Gap of a valence-bond solid of spins 5/2, 3/2 and 3

An infinite chain repeats the sites A, B, C, of spins 5/2, 3/2, 3. H = Σhᵢ has P(4) on AB, P(7/2) + 2P(9/2) on BC and P(5/2) + 2P(7/2) + 3P(9/2) + 4P(11/2) on CA, where P(J) projects two neighbours on total spin J. Bound the bulk gap Δ.

All bounds are rounded outwards (lower ones down, upper ones up). The percentage width comes from the printed bounds, as does the percentage after “at least”, which is rounded down.

The ground state Ω has n = 1, 2, 4 spin-½ singlets on AB, BC, CA, which caps J at 3, 5/2, 3/2, and is unique by the AKLT argument. With x = Sᵢ·Sᵢ₊₁:
AB: J = 1, 2, 3, 4 has x = −21/4, −13/4, −1/4, 15/4, so h = (4x + 21)(4x + 13)(4x + 1)/16128
BC: J = 3/2, 5/2, 7/2, 9/2 has x = −6, −7/2, 0, 9/2, so h = −(x + 6)(2x + 7)(x − 9)/378
CA: J = 1/2, 3/2, 5/2, 7/2, 9/2, 11/2 has x = −10, −17/2, −6, −5/2, 2, 15/2, so h = −(x + 10)(2x + 17)(26x³ − 271x² + 1158x − 8865)/623700

Upper bounds. The single mode ΣuᵢSᵢᶻΩ is orthogonal to Ω. Sᵢᶻ raises a bond's total spin J by at most 1, so the bond costs K|uᵢ − uᵢ₊₁|², with K the product of the top J's probability, the mean squared matrix element and the first penalty. Correlations are ⟨SᵢᶻSⱼᶻ⟩ = (Sᵢ+1)(Sⱼ+1)/3 times −n/(n+2) for each bond between.
bond | J: probability | squared element | K | −n/(n+2)
AB | 1: 3/10, 2: 7/18, 3: 14/45 | 3 → 4: 45/112 | 1/8 | −1/3
BC | 3/2: 3/5, 5/2: 2/5 | 5/2 → 7/2: 5/7 | 2/7 | −1/2
CA | 1/2: 5/9, 3/2: 4/9 | 3/2 → 5/2: 9/5 | 4/5 | −2/3
For uᵢ = (−1)ⁱ a cell has energy 339/70 and squared norm 355/12, so Δ ≤ 0.164. Multiplying uᵢ by 2, 4, 1 on A, B, C changes these to 1319/70 and 1483/12, so Δ ≤ 0.153. Optimizing a plane wave that alters Ω's matrix-product tensors on 1, 2, 3 sites (21, 93, 610 parameters, 2 s) gives Δ ≤ 0.153, 0.1239, 0.1219 at a phase per cell of π. On 2 sites, waves with Sᶻ = 0, 1, 2 give 0.1239, 0.1239, 0.344.

On three sites the penalized spins of the two bonds overlap by 6j symbols. The lowest sectors of h₁ + h₂ with several states in which both bonds can be penalized:
sites | total spin | bond spins | overlaps | least nonzero level
ABC | 2 | 4 × 7/2,9/2 | [[5√3/42,√6/84]] | 588E³ − 2352E² + 2914E − 1125 = 0, E = 0.7931
ABC | 3 | 4 × 7/2,9/2 | [[√66/21,√15/42]] | 294E³ − 1176E² + 1421E − 495 = 0, E = 0.6070
ABC | 4 | 4 × 7/2,9/2 | [[5√6/21,5√3/42]] | 294E³ − 1176E² + 1345E − 363 = 0, E = 0.3898
ABC | 5 | 4 × 7/2,9/2 | [[5√39/42,5√42/84]] | 588E³ − 2352E² + 2440E − 351 = 0, E = 0.1708
BCA | 1 | 7/2 × 5/2 | [[√7/7]] | 7E² − 14E + 6 = 0, E = (7 − √7)/7
BCA | 2 | 7/2,9/2 × 5/2,7/2 | [[19√15/105,4√3/21], [√30/21,√6/42]] | 735E⁴ − 4410E³ + 8924E² − 6576E + 972 = 0, E = 0.1943
BCA | 3 | 7/2,9/2 × 5/2,7/2,9/2 | [[√6/6,2/3,√110/42], [√165/21,√110/42,1/21]] | 21609E⁴ − 194481E³ + 621173E² − 816242E + 356670 = 0, E = 0.8786
BCA | 4 | 7/2,9/2 × 5/2,7/2,9/2,11/2 | [[−5√22/42,2√33/21,13√462/462,4√77/231], [5√11/21,√66/14,√231/77,1/√1386]] | 2.023
CAB | 1 | 5/2 × 4 | [[√7/14]] | 28E² − 56E + 27 = 0, E = (14 − √7)/14
CAB | 2 | 5/2,7/2 × 4 | [[3√5/14], [1/7]] | 196E³ − 784E² + 927E − 294 = 0, E = 0.5070
CAB | 3 | 5/2,7/2,9/2 × 4 | [[3√11/14], [√66/21], [√15/42]] | 294E⁴ − 2058E³ + 4754E² − 3881E + 594 = 0, E = 0.1964
CAB | 4 | 5/2,7/2,9/2,11/2 × 4 | [[5√33/42], [√22/7], [5√77/154], [1/√462]] | 1078E⁴ − 11858E³ + 46766E² − 77455E + 44494 = 0, E = 1.280
Over all sectors, listed or not, the nonzero levels are at least 0.1707 on ABC; 0.1942 on BCA; 0.1963 on CAB. As H² ≥ Σ(hᵢ + hᵢ₊₁)² − Σhᵢ², and h² is at most its largest weight times h, H² ≥ γH holds with γ, set by CA, equal to 0.1942 + 0.1963 − 4, which is not positive.

Lower bounds. Let εₘ be the least nonzero level of m consecutive terms with open ends. Terms more than 1 apart commute, so their products are ≥ 0, and ‖h‖ ≤ 4. Squaring the block and adding its translates, as Knabe did, then gives Δ ≥ (mεₘ − 4)/(m − 1), which no length below makes positive. More flexibly, a semidefinite program makes Σᵢⱼhᵢhⱼ/(m − |i − j|) − γΣhᵢ/m + Y⊗1 − 1⊗Y ≥ 0 on the block, where Y acts on the excited states of m − 1 terms, within each total spin. Over all translates Y cancels and only distant products are missing, so H² ≥ γH and Δ ≥ γ.
m | largest matrix | εₘ ≥ | its total spin and sites | unknowns in Y | γ | seconds
2 | 4 | 0.1707 | 5, ABC | 7 | fails (≈ −0.69) | 0.07
3 | 21 | 0.1691 | 5/2, ABCA | 113 | 0.00122 | 0.5
4 | 104 | 0.1428 | 4, ABCAB | 2411 | 0.1142 | 7
5 | 390 | 0.1456 | 1, ABCABC | – | not run | 2

What mattered at m = 3. Each version of that inequality is limited by a worst block state (uncertified), whose products at distance 0, 1, … add up to about the best γ, in units of its energy. With Y = 0 it has <1, 51, 49% of its energy on successive terms, whereas Y forces equal shares, on average over where the block starts.
version | % of its energy in the leading parts of h | products by distance | γ
Y = 0 | CA(5/2): 48, BC(7/2): 47, BC(9/2): 4, CA(7/2): 1, the rest: <1 | 1.044, −1.283, 0.044 | none
no products beyond distance 1 | AB(4): 32, BC(7/2): 31, CA(5/2): 30, CA(7/2): 4, the rest: 3 | 1.072, −1.479 | none
full | CA(5/2): 33, BC(7/2): 33, AB(4): 31, CA(7/2): 2, the rest: 1 | 1.0327, −1.1126, 0.0811 | 0.00122

So 0.1142 ≤ Δ ≤ 0.1219, a width of 6.3% of the upper bound. The bound from the best explicit u above is too high by at least 25%.